Is there a gap in a qutrit chain with the moves 01 ↔ 10, 02 ↔ 11 ↔ 20 and 12 ↔ 21?

Each site of an infinite chain has the states |0⟩, |1⟩, |2⟩, and H = Σhᵢ, where hᵢ acts on 2 consecutive sites as P₁ + P₂ + P₃ + P₄, with orthogonal projectors on
P₁: 3|01⟩ − 2|10⟩
P₂: 2|02⟩ − 3|11⟩ − |20⟩
P₃: 3|12⟩ + |21⟩
P₄: |22⟩
Bound Δ, the infimum of the positive spectrum over all finite defects and domain walls between zero-energy states.

All bounds are rounded outwards (lower ones down, upper ones up). The percentage width comes from the printed bounds.

The moves conserve the count N(1) + 2N(2). Up to period 3, the repeating pattern on which no term acts is 0.

Upper bounds. H maps a finite defect in such patterns only to other shapes and positions of it, and any positive level among these is at least Δ (z is the Bloch phase per step, tried at ±1). A search of hundreds of defects for low levels gave these examples:
- …000 1 000… only hops, in steps of 1. On it 13H = 13 − 6z − 6z⁻¹. At z = 1 this is 1/13.
- …000 2 000… reaches more than 1000 shapes. Keeping 3, 10, 40, 200, 1000 of them, always adding the narrowest neighbour (widths up to 3, 10, 40, 200, 1000), and minimizing ⟨H²⟩/⟨H⟩, which ignores zero modes, gives Δ ≤ 0.151, 0.0253, 0.0247, 0.0247, 0.0247, the last at z = 1.

On 3 sites, h₁+h₂ splits the strings on which it acts into connected classes:
001 010 100: [[9,−6,0], [−6,13,−6], [0,−6,4]]/13, eigenvalues 0, 7/13, 19/13
002 011 020 101 110 200: [[52,−78,−26,0,0,0], [−78,243,39,−84,0,0], [−26,39,65,0,−78,−26], [0,−84,0,182,−84,0], [0,0,−78,−84,173,39], [0,0,−26,0,39,13]]/182, characteristic polynomial x²(16562x⁴ − 66248x³ + 84859x² − 37222x + 4227), eigenvalues 0 (×2), 0.173, 0.562, 1.44, 1.83
012 021 102 111 120 201 210: [[1449,273,−420,0,0,0,0], [273,351,0,−390,0,−130,0], [−420,0,540,−390,−130,0,0], [0,−390,−390,1170,195,195,0], [0,0,−130,195,884,0,273], [0,−130,0,195,0,695,−420], [0,0,0,0,273,−420,371]]/910, eigenvalues 0, 0.138, 0.293, 0.767, 1.23, …
022 112 121 202 211 220: [[90,−30,0,−10,0,0], [−30,108,21,15,0,0], [0,21,70,0,21,0], [−10,15,0,25,−30,−10], [0,0,21,−30,52,15], [0,0,0,−10,15,75]]/70, eigenvalues 0.0343, 0.593, 0.891, 1.11, …
122 212 221: [[19,3,0], [3,10,3], [0,3,11]]/10, eigenvalues 7/10, 13/10, 2
222: 2

Lower bounds. Let εₘ be the least nonzero level of m consecutive terms with open ends. Terms more than 1 apart commute, so their products are ≥ 0, and ‖h‖ ≤ 1. Squaring the block and adding its translates, as Knabe did, then gives Δ ≥ (mεₘ − 1)/(m − 1), which no length below makes positive. More flexibly, a semidefinite program makes Σᵢⱼhᵢhⱼ/(m − |i − j|) − γΣhᵢ/m + Y⊗1 − 1⊗Y ≥ 0 on the block, where Y acts on the excited states of m − 1 terms, within each class of strings that they connect. Over all translates Y cancels and only distant products are missing, so H² ≥ γH and Δ ≥ γ.
m | largest matrix | εₘ ≥ | in the class of | unknowns in Y | γ | seconds
2 | 7 | 0.0342 | 022 | 4 | fails (≈ −0.61) | 0.03
3 | 19 | 0.0197 | 0022 | 62 | fails (≈ −0.065) | 0.06
4 | 51 | 0.0151 | 00022 | 554 | fails (≈ −0.0041) | 0.2
5 | 141 | 0.0134 | 000022 | 4533 | 0.0121 | 16

What mattered at m = 5. Each version of that inequality is limited by a worst block state (uncertified), whose products at distance 0, 1, … add up to about the best γ, in units of its energy. With Y = 0 it has 33, 45, 16, 5, 1% of its energy on successive terms, whereas Y forces equal shares.
version | % of its energy in the leading parts of h | products by distance | γ
Y = 0 | P₂: 43, P₃: 30, P₁: 16, P₄: 11 | 1.000, −1.243, 0.016, 0.001, ≈0 | none
no products beyond distance 1 | P₁: 43, P₂: 39, P₃: 17, P₄: 1 | 1.000, −1.167 | none
full | P₁: 70, P₂: 30 | 1.0000, −0.9910, 0.0022, 0.0008, 0.0001 | 0.0121

So 0.0121 ≤ Δ ≤ 0.0247, a width of 51% of the upper bound.